A strict-correlation bound on the ground state of two electrons hopping on 7 sites of a face-centred cubic lattice

A finite lattice model has two spin-polarized electrons, at most one per site. With coordinates in units of 1/√2, the sites are A (3,0,0), B (1,2,0), C (2,0,1), D (1,1,1), E (3,1,1), F (0,1,2), G (2,1,2). The Coulomb pair energy 120/r is rounded to w = 120, 85, 69, 60, 54, 45 at squared distances r² = 1, 2, 3, 4, 5, 7. An attraction −w to G (−170 on the site itself) gives the rounded site energies v = A −69, B −69, C −120, D −120, E −120, F −85, G −170. With n_i counting the particles on site i, the Hamiltonian is Ĥ = T + Σ v_i n_i + W, where W is the total repulsion and T hops with amplitude −t = −30 along the bonds AC, AE, BD, CD, CE, CG, DF, DG, EG. E₀ is its lowest eigenvalue.

Bounds are rounded outwards (lower ones down, upper ones up). Gaps come from the printed numbers.

The pair energies are
   B   C   D   E   F   G
A 60 120  69 120  45  69
B     69 120  69  69  69
C        120 120  69 120
D             85 120 120
E                 54 120
F                     85

Upper bounds. Without hopping, a best configuration (list of occupied sites) is AG, with repulsion 69 and site energy −239, so E₀ ≤ −170. A trial vector from diagonalizing 21 states gives E₀ ≤ −272.06, with ⟨n⟩ = A 0.15, B 0.13, C 0.22, D 0.50, E 0.41, F 0.24, G 0.37 (rounding makes them total 2.02). Gaps are relative to the 102.06 that hopping gains.

Lower bounds. For any potential u, Ĥ = (T + Σ (v_i + u_i) n_i) + (W − Σ u_i n_i). The first part describes free fermions, and is at least the sum of its lowest filled levels, which are rounded down here. The second is classical, and is at least its minimum over the 21 configurations.
1. Take u = 0. The filled levels sum to −223.62 − 142.51 = −366.13. The classical minimum is 45, at AF. So E₀ ≥ −321.13 (gap 48%).
2. Take u = −v, which leaves bare hopping. The filled levels sum to −91.04 − 39.62 = −130.66. The classical minimum is 69 − 239 = −170, at AG (tied with BG, CG, DG, EG and FG). So E₀ ≥ −300.66 (gap 28%).
3. Take the mean field of the trial occupations, Σ_{j≠i} w_ij ⟨n_j⟩, rounded and shifted: u = (10, 11, 53, 16, 9, 0, 31). The filled levels sum to −195.62 − 131.07 = −326.69. The classical minimum is 69 − 64 = 5, at BC. So E₀ ≥ −321.69 (gap 49%).
4. Maximize over u, which is Kohn–Sham theory with the strictly correlated functional, and round: u = (0, 0, 51, 50, 25, 8, 59). The filled levels sum to −177.24 − 115.24 = −292.48. The classical minimum is 69 − 59 = 10, at AG (tied with BG, CF, CG and DE). So E₀ ≥ −282.48 (gap 10%).

Before u is rounded, mixtures of the free ground states and of the classical minima share one density, A 0.19, B 0.14, C 0.22, D 0.44, E 0.44, F 0.20, G 0.36 (uncertified; rounding makes them total 1.99). The determinant of the filled levels is itself a trial state, with energy at most −270.3. The gap of 10.42 has two sources: the trial vector lies 1.42 above step 4's sum of levels and 9.00 above its classical minimum. Eight of the vector's likeliest configurations are
configuration | repulsion W | Σu | W − Σu above its minimum | probability
DE | 85 | 75 | 0 | 0.206
DG | 120 | 109 | 1 | 0.119
CD | 120 | 101 | 9 | 0.094
FG | 85 | 67 | 8 | 0.077
EF | 54 | 33 | 11 | 0.076
EG | 120 | 84 | 26 | 0.069
AD | 69 | 50 | 9 | 0.066
CF | 69 | 59 | 0 | 0.057

Changing the hopping, with u optimized anew and each gap relative to that hopping's gain:
t | E₀ ≥, with u = 0 | E₀ ≥, best u | E₀ ≤ | gap
2 | −248.0 | −174.779 | −174.611 | 3.6%
8 | −258.5 | −193.82 | −189.03 | 25%
20 | −284.6 | −240.81 | −231.31 | 15%
30 | −321.2 | −282.48 | −272.06 | 10%
80 | −529.6 | −496.21 | −485.74 | 3.3%
200 | −1048.6 | −1017.29 | −1006.68 | 1.3%